A wire with three sharp bends

A hard-walled strip of width 1 has mitred corners. Its centre line comes from infinity, turns 90° left at A, runs 2, turns 45° right at B, runs 2, turns 90° left at C, and goes on for ever. Bound the eigenvalues λₙ of −∇² below the continuum's edge π².

Bounds are rounded outwards (lower ones down, upper ones up). Gaps and binding energies come from the printed numbers.

Let the two leads start 1/4 beyond the first and last inner corners. Cut each lead off. A hard wall at the cut raises the levels. A Robin wall with the coefficient κ = √(t − ε), where t is that lead's threshold, can only lower any level that lies below the energy ε. With ε at the edge, finite elements (Lehmann–Goerisch from below, Ritz from above) bracket the count:

lead kept, in widths | Robin levels ≥ | hard levels ≤ | count | time
0 | 8.665, 8.778, 10.76 | 9.741, 10.45 | 1 to 2 | 0.3 s
1/2 | 8.911, 9.041, 10.65 | 9.325, 9.632, 11.17 | 2 | 0.4 s
3/2 | 9.046, 9.198, 10.39 | 9.114, 9.305, 10.81 | 2 | 0.2 s

Putting ε at each level gives the lower bounds below, and trial tails that decay at the rate κ give the upper ones. Binding is the edge minus the upper bound.

n | κ | lower | upper | binding/edge | gap/binding
1 | 0.8893 | 9.07735 | 9.07822 | 8.02% | 0.11%
2 | 0.7895 | 9.2447 | 9.2459 | 6.32% | 0.19%

So exactly two levels lie below the edge. By the same method, a lone bend has its lowest level in [9.8208, 9.8210] at 45° and [9.1690, 9.1702] at 90°. So by the upper bounds λ₁ binds 1.13 times as strongly as the sharpest bend alone. The table gives the trial probabilities (uncertified).

n | AB | BC | both ends | sum as rounded
1 | 28.3% | 28.3% | 43.4% | 100.0%
2 | 21.6% | 21.6% | 56.9% | 100.1%